Binary alloy on the close-packed bilayer, with V₁, V₁′, V₂ and W

The infinite close-packed bilayer consists of the integer points (x, y, z) with z = 0 or 1 and x − y ≡ z mod 3, with metric R² = x² + xy + y² + 2z². Each site has an occupation n = 0 or 1, and H = Σ V nᵢnⱼ + Σ W nᵢnⱼnₖ, counting each pair once, with couplings labelled by symmetry class. A solute atom has n = 1, and a host atom n = 0. W acts on every image of the equilateral triangle (0,0,0), (1,1,0), (−1,2,0) (1 per site).

class | R² | example | pairs per site
1 | 3 | (0,0,0) to (1,1,0), Δz = 0 | 3
1′ | 3 | (0,0,0) to (1,0,1), Δz = ±1 | 3/2
2 | 6 | (0,0,0) to (0,2,1) | 3/2

Bound the least energy per site E₀ at each concentration θ from 0 to 1, for (V₁, V₁′, V₂, W) = (4, 1, −2, 1), (5, −2, −3, −2), (6, 3, 1, −2), (3, −1, 1, −1) and (10, 4, 4, −5).

With spatial averages θ = ⟨n⟩, P = ⟨nᵢnⱼ⟩ and T = ⟨nᵢnⱼnₖ⟩, the energy per site is E = 3V₁P₁ + (3/2)V₁′P₁′ + (3/2)V₂P₂ + WT. An inequality that holds in every state of a small cluster can be averaged over all the cluster's symmetry images. That makes it a linear constraint on these moments in any configuration, periodic or not. Below, a, b, c, … are the values on a cluster's sites, in order, and brackets give the classes of their pairs. Coexisting domains of two structures attain the chord between their points (θ, E). Kanamori's method proves a chord to be E₀ by writing E minus the chord as a sum of nonnegative terms.

For (4, 1, −2, 1), E = 12P₁ + (3/2)P₁′ − 3P₂ + T. A search of periodic cells suggests these structures, with moments (θ, P₁, P₁′, P₂, T):
I: the pure host; (0, 0, 0, 0, 0); E = 0
II: solute atoms only at (0,0,0), (0,2,1), with periods (2,2,0), (−2,4,0) (8-site cell); (1/4, 0, 0, 1/4, 0); E = −3/4
III: solute atoms only where x + y ≡ 0 mod 2 (4-site cell); (1/2, 1/6, 1/6, 1/2, 0); E = 3/4
IV: host atoms only where x ≡ 0 mod 3 (6-site cell); (2/3, 1/3, 4/9, 4/9, 0); E = 10/3
V: host atoms only at (0,0,0), (0,2,1), with periods (2,2,0), (−2,4,0) (8-site cell); (3/4, 1/2, 1/2, 3/4, 1/4); E = 19/4
VI: the pure solute; (1, 1, 1, 1, 1); E = 23/2

On the pair a (0,0,0), b (0,2,1) [in class 2], L₁ = ⟨b(1−a)⟩ = θ − P₂ ≥ 0.
Chord I–II is exact, as E + 3θ = 3L₁ + 12P₁ + (3/2)P₁′ + T ≥ 0.
On the regular tetrahedron a (2,−1,0), b (0,0,0), c (1,1,0), d (1,0,1) [ab, ac, bc in class 1; ad, bd, cd in 1′], the integer N = a+b+c+d has ⟨N⟩ = 4θ and ⟨N²⟩ = 4θ + 6P₁ + 6P₁′, so (N−1)(N−2) ≥ 0 gives L₂ = 1 − 4θ + 3P₁ + 3P₁′ ≥ 0.
On a (0,0,0), b (1,1,0), c (−1,2,0), d (1,0,1), e (0,2,1) [ab, ac, bc, de in 1; ad, bd, be, ce in 1′; ae, cd in 2], N = a+b+c−d−e has ⟨N⟩ = θ and ⟨N²⟩ = 5θ + 8P₁ − 8P₁′ − 4P₂, so N(N−1) ≥ 0 gives L₃ = θ + 2P₁ − 2P₁′ − P₂ ≥ 0.
Chord II–III is exact, as E − (6θ − 9/4) = (3/8)L₁ + (9/4)L₂ + (21/8)L₃ + T ≥ 0.
On (0,0,0), (1,1,0), (−1,2,0) [all pairs in class 1; abc in T], L₄ = ⟨(1−a)(1−b)(1−c)⟩ = 1 − 3θ + 3P₁ − T ≥ 0.
On a (2,−1,0), b (0,0,0), c (3,0,0), d (1,1,0), e (1,0,1), add these lines, whose means follow the arrows:
  c − 2(a + d + e) − 4b → −9θ
  2(ab + bd) − (ac + cd) → 2P₁
  2be + ae + de → 4P₁′
  −ce → −P₂
  2acd → 2T
Over 2⁵ states the least sum is −4, so L₅ = 4 − 9θ + 2P₁ + 4P₁′ − P₂ + 2T ≥ 0.
Chord III–IV is exact, as E − ((31/2)θ − 7) = (7/4)L₃ + 2L₄ + (5/4)L₅ + (1/2)T ≥ 0.
On the sites of L₄, ⟨a(1−b)(1−c) + b(1−a)(1−c) + c(1−a)(1−b)⟩ = 3θ − 6P₁ + 3T, so L₆ = θ − 2P₁ + T ≥ 0.
Chord IV–V is exact, as E − (17θ − 8) = (7/4)L₃ + 3L₄ + (5/4)L₅ + (3/2)L₆ ≥ 0.
On (0,0,0), (1,0,1) [in class 1′], L₇ = ⟨(1−a)(1−b)⟩ = 1 − 2θ + P₁′ ≥ 0.
Chord V–VI is exact, as E − (27θ − 31/2) = 3L₁ + 14L₄ + 15L₆ + (3/2)L₇ ≥ 0.

The formation energies E − (23/2)θ are −29/8 (II), −5 (III), −13/3 (IV) and −31/8 (V). A linear program at fixed θ also bounds E₀, starting from the range that the one-site moment leaves each term alone (Fréchet's inequalities). The table gives its bound at the θ of II, III, IV and V as larger clusters are admitted, and the worst gap there, relative to the 2 by which III beats a random arrangement with the same θ, which has E = 11/4.

θ | 1/4 | 1/2 | 2/3 | 3/4 | gap
each term alone (Fréchet) | −3/4 | −3/2 | 5/2 | 19/4 | 113%
plus L on ≤ 3 sites | −3/4 | 1/2 | 5/2 | 19/4 | 42%
plus L on ≤ 4 sites | −3/4 | 3/4 | 5/2 | 19/4 | 42%
plus L on ≤ 5 sites | −3/4 | 3/4 | 10/3 | 19/4 | 0

For (5, −2, −3, −2), E = 15P₁ − 3P₁′ − (9/2)P₂ − 2T. The candidates are:
I: θ = 0, E = 0
II: θ = 1/4, E = −9/8
III: θ = 1/2, E = −1/4
V: θ = 3/4, E = 17/8
VI: θ = 1, E = 11/2

On the sites of L₄, ⟨ab(1−c) + ac(1−b) + bc(1−a)⟩ = 3P₁ − 3T, so L₈ = P₁ − T ≥ 0.
Chord I–II is exact, as E + (9/2)θ = 3L₁ + (3/2)L₃ + 2L₈ + 10P₁ ≥ 0.
On the sites of L₅, add:
  −e − 2(a + b + d) → −7θ
  2(ab + ad + bd) + ac + cd → 8P₁
  2be + ae + de → 4P₁′
  −ce → −P₂
  −2acd → −2T
Over 2⁵ states the least sum is −2, so L₉ = 2 − 7θ + 8P₁ + 4P₁′ − P₂ − 2T ≥ 0.
Chord II–III is exact, as E − ((7/2)θ − 2) = (7/2)L₃ + L₉ ≥ 0.
Chord III–V is exact, as E − ((19/2)θ − 5) = (3/2)L₁ + (5/2)L₃ + 3L₄ + (1/2)L₅ ≥ 0.
Chord V–VI is exact, as E − ((27/2)θ − 8) = (9/2)L₃ + 2L₄ + 6L₇ ≥ 0.
The formation energies E − (11/2)θ are −5/2 (II), −3 (III) and −2 (V). At θ = 1/2 the linear program's bound, with Fréchet's inequalities always kept, drops from −1/4 to −5/4 without L₃. No other single L matters there.

For (6, 3, 1, −2), E = 18P₁ + (9/2)P₁′ + (3/2)P₂ − 2T. The candidates are:
I: θ = 0, E = 0
VII: solute atoms only where 3x + z ≡ 0 mod 9 (6-site cell); (1/6, 0, 0, 0, 0); E = 0
VIII: solute atoms only where y + 2z ≡ 0 mod 4 (8-site cell); (1/4, 0, 0, 1/6, 0); E = 1/4
IX: solute atoms only where x ≡ 0 mod 3 (6-site cell); (1/3, 0, 1/9, 1/9, 0); E = 2/3
X: solute atoms only where y + 2z ≡ 0, 1 mod 4 (8-site cell); (1/2, 1/6, 1/6, 1/3, 0); E = 17/4
IV: θ = 2/3, E = 26/3
XI: host atoms only where y + 2z ≡ 0 mod 4 (8-site cell); (3/4, 1/2, 1/2, 2/3, 1/4); E = 47/4
XII: host atoms only where 3x + z ≡ 1 mod 9 (6-site cell); (5/6, 2/3, 2/3, 2/3, 1/2); E = 15
VI: θ = 1, E = 22

Chord I–VII is exact, as E = 2L₈ + 16P₁ + (9/2)P₁′ + (3/2)P₂ ≥ 0.
On the regular octahedron a (0,0,0), b (1,1,0), c (−1,2,0), d (1,0,1), e (−1,1,1), f (0,2,1) [ab, ac, bc, de, df, ef in 1; ad, ae, bd, bf, ce, cf in 1′; af, be, cd in 2], N = a+b+c+d+e+f has ⟨N⟩ = 6θ and ⟨N²⟩ = 6θ + 12P₁ + 12P₁′ + 6P₂, so (N−1)(N−2) ≥ 0 gives L₁₀ = 1 − 6θ + 6P₁ + 6P₁′ + 3P₂ ≥ 0.
Chord VII–VIII is exact, as E − (3θ − 1/2) = 2L₈ + (1/2)L₁₀ + 13P₁ + (3/2)P₁′ ≥ 0.
Chord VIII–IX is exact, as E − (5θ − 1) = (1/2)L₂ + 2L₈ + (1/2)L₁₀ + (23/2)P₁ ≥ 0.
On the sites of L₁₀, N = a+b+c+d+e+f has ⟨N⟩ = 6θ and ⟨N²⟩ = 6θ + 12P₁ + 12P₁′ + 6P₂, so (N−2)(N−3) ≥ 0 gives L₁₁ = 1 − 4θ + 2P₁ + 2P₁′ + P₂ ≥ 0.
Chord IX–X is exact, as E − ((43/2)θ − 13/2) = (1/2)L₂ + (9/2)L₄ + (3/2)L₁₁ + (5/2)T ≥ 0.
On the sites of L₂, N = a+b+c+d has ⟨N⟩ = 4θ and ⟨N²⟩ = 4θ + 6P₁ + 6P₁′, so (N−2)(N−3) ≥ 0 gives L₁₂ = 3 − 8θ + 3P₁ + 3P₁′ ≥ 0.
On the sites of L₁₀, N = a+b+c+d+e+f has ⟨N⟩ = 6θ and ⟨N²⟩ = 6θ + 12P₁ + 12P₁′ + 6P₂, so (N−3)(N−4) ≥ 0 gives L₁₃ = 2 − 6θ + 2P₁ + 2P₁′ + P₂ ≥ 0.
Chord X–IV is exact, as E − ((53/2)θ − 9) = (9/2)L₄ + (1/2)L₁₂ + (3/2)L₁₃ + (5/2)T ≥ 0.
On the sites of L₁₀, N = a+b+c+d+e+f has ⟨N⟩ = 6θ and ⟨N²⟩ = 6θ + 12P₁ + 12P₁′ + 6P₂, so (N−4)(N−5) ≥ 0 gives L₁₄ = 10 − 24θ + 6P₁ + 6P₁′ + 3P₂ ≥ 0.
Chord IV–XI is exact, as E − (37θ − 16) = (19/2)L₄ + (15/2)L₆ + (1/2)L₁₂ + (1/2)L₁₄ ≥ 0.
Chord XI–XII is exact, as E − (39θ − 35/2) = 11L₄ + 9L₆ + (3/2)L₇ + (1/2)L₁₄ ≥ 0.
On the sites of L₁, L₁₅ = ⟨(1−a)(1−b)⟩ = 1 − 2θ + P₂ ≥ 0.
Chord XII–VI is exact, as E − (42θ − 20) = 14L₄ + 12L₆ + (9/2)L₇ + (3/2)L₁₅ ≥ 0.
The formation energies E − 22θ are −11/3 (VII), −21/4 (VIII), −20/3 (IX), −27/4 (X), −6 (IV), −19/4 (XI) and −10/3 (XII).

For (3, −1, 1, −1), E = 9P₁ − (3/2)P₁′ + (3/2)P₂ − T. The candidates are:
I: θ = 0, E = 0
XIII: solute atoms only at (0,0,0), (1,3,1), with periods (2,2,0), (−2,4,0) (8-site cell); (1/4, 0, 1/12, 0, 0); E = −1/8
IX: θ = 1/3, E = 0
XIV: solute atoms only where x + y + z ≡ 0 mod 2 (4-site cell); (1/2, 1/6, 1/3, 0, 0); E = 1
IV: θ = 2/3, E = 3
XV: host atoms only at (0,0,0), (1,3,1), with periods (2,2,0), (−2,4,0) (8-site cell); (3/4, 1/2, 7/12, 1/2, 1/4); E = 33/8
VI: θ = 1, E = 8

On the sites of L₂, N = a+b+c−d has ⟨N⟩ = 2θ and ⟨N²⟩ = 4θ + 6P₁ − 6P₁′, so N(N−1) ≥ 0 gives L₁₆ = θ + 3P₁ − 3P₁′ ≥ 0.
Chord I–XIII is exact, as E + (1/2)θ = L₈ + (1/2)L₁₆ + (13/2)P₁ + (3/2)P₂ ≥ 0.
Chord XIII–IX is exact, as E − ((3/2)θ − 1/2) = L₈ + (1/2)L₁₀ + (3/2)L₁₆ + (1/2)P₁ ≥ 0.
On the sites of L₅, add:
  −(a + c + d) → −3θ
  ab + ac + ad + bd + cd → 5P₁
  −be → −P₁′
  ce → P₂
  −acd → −T
Over 2⁵ states the least sum is −1, so L₁₇ = 1 − 3θ + 5P₁ − P₁′ + P₂ − T ≥ 0.
Chord IX–XIV is exact, as E − (6θ − 2) = (1/2)L₄ + (3/2)L₁₇ + T ≥ 0.
On a (2,−1,0), b (0,0,0), c (3,0,0), d (1,1,0), e (2,2,0), f (1,0,1), g (2,1,1), k (0,2,1), add:
  −(b + e + f + g + k) − 2(a + c) → −9θ
  ab + bd + ce + de + fg + fk + gk → 7P₁
  −(bf + df + dg + dk + eg) → −5P₁′
  ag + cf → 2P₂
  acd → T
Over 2⁸ states the least sum is −5, so L₁₈ = 5 − 9θ + 7P₁ − 5P₁′ + 2P₂ + T ≥ 0.
Chord XIV–IV is exact, as E − (12θ − 5) = (3/2)L₄ + (1/2)L₁₃ + (1/2)L₁₈ ≥ 0.
On a (2,−1,0), b (0,0,0), c (1,1,0), d (−1,2,0), e (0,3,0), f (1,0,1), g (−1,1,1), k (2,1,1), l (0,2,1), add:
  −(a + c + e + f + k + l) − 3(b + d + g) → −15θ
  ab + ac + ce + de + fk + kl → 6P₁
  bg + dg − (af + cf + ck + cl + el) → −3P₁′
  bl + cg + df → 3P₂
  bcd + fgl → 2T
Over 2⁹ states the least sum is −8, so L₁₉ = 8 − 15θ + 6P₁ − 3P₁′ + 3P₂ + 2T ≥ 0.
Chord IV–XV is exact, as E − ((27/2)θ − 6) = 2L₄ + (1/2)L₁₉ ≥ 0.
On the sites of L₂, N = a+b+c−d has ⟨N⟩ = 2θ and ⟨N²⟩ = 4θ + 6P₁ − 6P₁′, so (N−1)(N−2) ≥ 0 gives L₂₀ = 1 − θ + 3P₁ − 3P₁′ ≥ 0.
Chord XV–VI is exact, as E − ((31/2)θ − 15/2) = (11/2)L₄ + (9/2)L₆ + (3/2)L₁₅ + (1/2)L₂₀ ≥ 0.
The formation energies E − 8θ are −17/8 (XIII), −8/3 (IX), −3 (XIV), −7/3 (IV) and −15/8 (XV). At θ = 1/2 the linear program's bound drops from 1 to 15/16 without L₄. No other single L matters there.

For (10, 4, 4, −5), E = 30P₁ + 6P₁′ + 6P₂ − 5T. The candidates are:
I: θ = 0, E = 0
VII: θ = 1/6, E = 0
XIII: θ = 1/4, E = 1/2
IX: θ = 1/3, E = 4/3
XIV: θ = 1/2, E = 7
IV: θ = 2/3, E = 46/3
XV: θ = 3/4, E = 81/4
XII: θ = 5/6, E = 51/2
VI: θ = 1, E = 37

Chord I–VII is exact, as E = 5L₈ + 25P₁ + 6P₁′ + 6P₂ ≥ 0.
Chord VII–XIII is exact, as E − (6θ − 1) = 5L₈ + L₁₀ + 19P₁ + 3P₂ ≥ 0.
Chord XIII–IX is exact, as E − (10θ − 2) = 5L₈ + 2L₁₀ + 2L₁₆ + 7P₁ ≥ 0.
Chord IX–XIV is exact, as E − (34θ − 10) = 4L₄ + 4L₁₁ + 2L₁₇ + T ≥ 0.
On a (2,−1,0), b (0,0,0), c (3,0,0), d (1,1,0), e (−1,2,0), f (2,2,0), g (0,3,0), k (1,0,1), l (2,1,1), m (0,2,1), add:
  −d − 2(a + b + c + e + f + g) − 3(k + l + m) → −22θ
  ab + cf + eg + kl + km + lm → 6P₁
  al + bm + ck + ek + fm + gl → 6P₂
  acd + bde + dfg → 3T
Over 2¹⁰ states the least sum is −10, so L₂₁ = 10 − 22θ + 6P₁ + 6P₂ + 3T ≥ 0.
Chord XIV–IV is exact, as E − (50θ − 18) = 6L₄ + 4L₁₃ + (2/3)L₂₀ + (1/3)L₂₁ ≥ 0.
On a (0,0,0), b (1,1,0), c (−1,2,0), d (2,2,0), e (0,3,0), f (1,0,1), g (−1,1,1), k (2,1,1), l (0,2,1), m (1,3,1), add:
  −3(a + b + c + d + e + f + g + k + l + m) → −30θ
  ce + fk → 2P₁
  af + ag + cg + dk + dm + em → 6P₁′
  al + bg + bm + cf + dl + ek → 6P₂
  abc + bde + fgl + klm → 4T
Over 2¹⁰ states the least sum is −14, so L₂₂ = 7 − 15θ + P₁ + 3P₁′ + 3P₂ + 2T ≥ 0.
Chord IV–XV is exact, as E − (59θ − 24) = 10L₄ + L₆ + 2L₂₂ ≥ 0.
Chord XV–XII is exact, as E − (63θ − 27) = 14L₄ + 9L₆ + L₁₄ + 3L₁₅ ≥ 0.
Chord XII–VI is exact, as E − (69θ − 32) = 20L₄ + 15L₆ + 6L₇ + 6L₁₅ ≥ 0.
The formation energies E − 37θ are −37/6 (VII), −35/4 (XIII), −11 (IX), −23/2 (XIV), −28/3 (IV), −15/2 (XV) and −16/3 (XII).

The searches whose results were kept took 1 s.